Ground-state bootstrap of a triangle of double wells with a tail

On the whole of ℝ⁴, with ħ = 1, H = ½(p_x² + p_y² + p_z² + p_w²) + V and
  V = −(x² + y² + z² + w²) + 0.5(x⁴ + y⁴ + z⁴ + w⁴) + (x² − z²)² + [(x − y)⁴ + (y − z)⁴ + (z − w)⁴] + 0.5x².
Bound the ground energy E₀ on both sides.

Bounds, including derived ones, are rounded outwards (lower ones down, upper ones up). Widths, growth factors and percentages come from the printed numbers, and keep two significant digits.

Expanded, V = 2.5x⁴ − 4x³y + 6x²y² − 2x²z² − 4xy³ + 2.5y⁴ − 4y³z + 6y²z² − 4yz³ + 3.5z⁴ − 4z³w + 6z²w² − 4zw³ + 1.5w⁴ − 0.5x² − y² − z² − w². The ground state is invariant under (x, y, z, w) → (−x, −y, −z, −w). The partial derivatives of V are
  V_x = 10x³ − 12x²y + 12xy² − 4xz² − 4y³ − x
  V_y = −4x³ + 12x²y − 12xy² + 10y³ − 12y²z + 12yz² − 4z³ − 2y
  V_z = −4x²z − 4y³ + 12y²z − 12yz² + 14z³ − 12z²w + 12zw² − 4w³ − 2z
  V_w = −4z³ + 12z²w − 12zw² + 6w³ − 2w
Stationarity, ⟨[H, O]⟩ = 0, gives
  O = xp_x: ⟨p_x²⟩ = 10⟨x⁴⟩ − 12⟨x³y⟩ + 12⟨x²y²⟩ − 4⟨x²z²⟩ − 4⟨xy³⟩ − ⟨x²⟩
  O = yp_y: ⟨p_y²⟩ = −4⟨x³y⟩ + 12⟨x²y²⟩ − 12⟨xy³⟩ + 10⟨y⁴⟩ − 12⟨y³z⟩ + 12⟨y²z²⟩ − 4⟨yz³⟩ − 2⟨y²⟩
  O = zp_z: ⟨p_z²⟩ = −4⟨x²z²⟩ − 4⟨y³z⟩ + 12⟨y²z²⟩ − 12⟨yz³⟩ + 14⟨z⁴⟩ − 12⟨z³w⟩ + 12⟨z²w²⟩ − 4⟨zw³⟩ − 2⟨z²⟩
  O = wp_w: ⟨p_w²⟩ = −4⟨z³w⟩ + 12⟨z²w²⟩ − 12⟨zw³⟩ + 6⟨w⁴⟩ − 2⟨w²⟩
  O = xp_y − yp_x: −4⟨x⁴⟩ + 2⟨x³y⟩ − 2⟨xy³⟩ − 12⟨xy²z⟩ + 16⟨xyz²⟩ − 4⟨xz³⟩ + 4⟨y⁴⟩ − ⟨xy⟩ = 0
  O = xp_z − zp_x: −14⟨x³z⟩ + 12⟨x²yz⟩ − 4⟨xy³⟩ − 12⟨xyz²⟩ + 18⟨xz³⟩ − 12⟨xz²w⟩ + 12⟨xzw²⟩ − 4⟨xw³⟩ + 4⟨y³z⟩ − ⟨xz⟩ = 0
So E₀ = ⟨ε⟩, with ε = 7.5x⁴ − 12x³y + 18x²y² − 6x²z² − 12xy³ + 7.5y⁴ − 12y³z + 18y²z² − 12yz³ + 10.5z⁴ − 12z³w + 18z²w² − 12zw³ + 4.5w⁴ − x² − 2y² − 2z² − 2w².

Every state has ⟨O†O⟩ ≥ 0, and the ground state also has ⟨O†[H, O]⟩ ≥ 0, as O cannot lower its energy. For O = ∂_x + W, with a polynomial W, these are ⟨P⟩ ≥ 0 and ⟨N⟩ ≥ 0, where
  P = xV_x + W² − W_x, N = ½V_xx − 2WV_x + 0.5|∇W|², and likewise in the other variables.

From below:
  O = ∂_x + 1.5x − 0.7y − 0.2z − 0.1w: P₁ = 10x⁴ − 12x³y + 12x²y² − 4x²z² − 4xy³ + 1.25x² − 2.1xy − 0.6xz − 0.3xw + 0.49y² + 0.28yz + 0.14yw + 0.04z² + 0.04zw + 0.01w² − 1.5
  O = ∂_y − 0.7x + 1.7y − 0.6z − 0.2w: P₂ = −4x³y + 12x²y² − 12xy³ + 10y⁴ − 12y³z + 12y²z² − 4yz³ + 0.49x² − 2.38xy + 0.84xz + 0.28xw + 0.89y² − 2.04yz − 0.68yw + 0.36z² + 0.24zw + 0.04w² − 1.7
  O = ∂_z − 0.2x − 0.6y + 1.9z − 0.8w: P₃ = −4x²z² − 4y³z + 12y²z² − 12yz³ + 14z⁴ − 12z³w + 12z²w² − 4zw³ + 0.04x² + 0.24xy − 0.76xz + 0.32xw + 0.36y² − 2.28yz + 0.96yw + 1.61z² − 3.04zw + 0.64w² − 1.9
  O = ∂_w − 0.1x − 0.2y − 0.8z + 1.4w: P₄ = −4z³w + 12z²w² − 12zw³ + 6w⁴ + 0.01x² + 0.04xy + 0.16xz − 0.28xw + 0.04y² + 0.32yz − 0.56yw + 0.64z² − 2.24zw − 0.04w² − 1.4
  ε − 0.5P₁ − 0.5P₂ − 0.5P₃ − 0.5P₄ = 2.5x⁴ − 4x³y + 6x²y² − 2x²z² − 4xy³ + 2.5y⁴ − 4y³z + 6y²z² − 4yz³ + 3.5z⁴ − 4z³w + 6z²w² − 4zw³ + 1.5w⁴ − 1.895x² + 2.1xy + 0.18xz − 0.01xw − 2.89y² + 1.86yz + 0.07yw − 3.325z² + 2.5zw − 2.325w² + 3.25
This is 1.1 plus a sum of squares, whose exact Gram matrix has size 11.
Hence E₀ ≥ 1.1.

From above:
  O = ∂_x + 3.8x − 0.3y − 0.2z: N₅ = −76x⁴ + 97.2x³y + 4x³z − 98.4x²y² − 4.8x²yz + 30.4x²z² + 37.6xy³ + 4.8xy²z − 2.4xyz² − 1.6xz³ − 2.4y⁴ − 1.6y³z + 22.6x² − 12.6xy − 0.4xz + 6y² − 2z² + 6.785
  O = ∂_y − 0.3x + 4y − 0.4z: N₆ = −2.4x⁴ + 39.2x³y − 3.2x³z − 103.2x²y² + 9.6x²yz + 102xy³ − 16.8xy²z + 7.2xyz² − 2.4xz³ − 80y⁴ + 104y³z − 105.6y²z² + 41.6yz³ − 3.2z⁴ + 6x² − 13.2xy + 31y² − 13.6yz + 6z² + 7.125
  O = ∂_z − 0.2x − 0.4y + 4.4z − 0.5w: N₇ = −1.6x³z − 3.2x²yz + 35.2x²z² − 4x²zw − 1.6xy³ + 4.8xy²z − 4.8xyz² + 5.6xz³ − 4.8xz²w + 4.8xzw² − 1.6xw³ − 3.2y⁴ + 44.8y³z − 4y³w − 115.2y²z² + 12y²zw + 116.8yz³ − 21.6yz²w + 9.6yzw² − 3.2yw³ − 123.2z⁴ + 119.6z³w − 117.6z²w² + 47.2zw³ − 4w⁴ − 2x² − 0.8xz + 6y² − 13.6yz + 38.6z² − 14zw + 6w² + 8.905
  O = ∂_w − 0.5z + 3w: N₈ = −4z⁴ + 36z³w − 84z²w² + 78zw³ − 36w⁴ + 6z² − 14zw + 21w² + 3.625
  −ε − 0.13N₅ − 0.12N₆ − 0.11N₇ − 0.16N₈ = 2.668x⁴ − 5.34x³y + 0.04x³z + 7.176x²y² − 0.176x²yz − 1.824x²z² + 0.44x²zw − 4.952xy³ + 0.864xy²z − 0.024xyz² − 0.12xz³ + 0.528xz²w − 0.528xzw² + 0.176xw³ + 2.764y⁴ − 5.2y³z + 0.44y³w + 7.344y²z² − 1.32y²zw − 5.84yz³ + 2.376yz²w − 1.056yzw² + 0.352yw³ + 4.076z⁴ − 6.916z³w + 8.376z²w² − 5.672zw³ + 1.7w⁴ − 2.438x² + 3.222xy + 0.14xz − 3.16y² + 3.128yz − 3.666z² + 3.78zw − 2.02w² − 3.2966
This is −5.4 plus a sum of squares, whose exact Gram matrix has size 11.
Hence E₀ ≤ 5.4.

Give weight 1 to x, y, z and w and weight 2 to each momentum. Both conditions, for all O up to a total weight, and stationarity, for products of two such O, form a semidefinite program in the moments. Its least and greatest ⟨H⟩ bound E₀, and its duals are checked exactly. The width between the bounds is relative to the zero-point energy, E₀ − min V ≈ 4.47.

constraints | free moments | lower | upper | width | seconds
⟨V⟩ with position moments only | 45 | −1.5742 | none | — | 0.03
weight 2, without ⟨O†[H, O]⟩ ≥ 0 | 39 | 1.30 | none | — | 0.04
weight 2 (19 operators) | 39 | 1.30 | 4.73 | 0.77 | 0.06
weight 3 (55 operators) | 143 | 2.875 | 3.17 | 0.066 | 2

Trial states give E₀ ≤ 3.51 (Hartree product) and E₀ ≤ 2.900 (20 oscillator states a variable). The bootstrap's upper bound passes the first at weight 3.

With constraints left out at weight 3, each bound's distance from the opposite end of the best interval, [2.875, 2.900], grows by the factor in brackets:

restriction | lower | upper
⟨O†O⟩ only without momenta | −0.19 (×120) | 4.45 (×5.3)
⟨O†O⟩ only to weight 2 | 1.30 (×64) | 4.73 (×6.3)
no O of weight 3 acts on z | 2.31 (×24) | 3.80 (×3.1)

The same constraints bound other means. The further columns are uncertified.

mean of | certified at weight 3 | a loose optimum at weight 2, without ⟨O†[H, O]⟩ ≥ 0 | Hartree product state
x² | [0.260, 0.349] | 0.58 | 0.22
y² | [0.28, 0.41] | 0.63 | 0.21
z² | [0.26, 0.39] | 0.61 | 0.20
w² | [0.35, 0.52] | 0.74 | 0.30
xy | [0.10, 0.22] | 0.38 | 0.023
zw | [0.13, 0.28] | 0.46 | 0.044
yw | [0.07, 0.23] | 0.37 | 0.040
x⁴ | [0.200, 0.301] | 0.50 | 0.13
p_x² | [1.14, 1.29] | 0.75 | 1.26

The covariance of x and y is in [0.10, 0.22], so they are correlated. The variance of z is at least 0.26, so the dipole sum rule makes its polarizability at least 4 × 0.26² ≥ 0.270. A Gaussian with variances 0.2, 0.18, 0.16 and 0.24, centred at (0.07, 0.1, 0.12, 0.13), gives E₀ ≤ 3.568, above the best upper bound by 15% of the zero-point energy.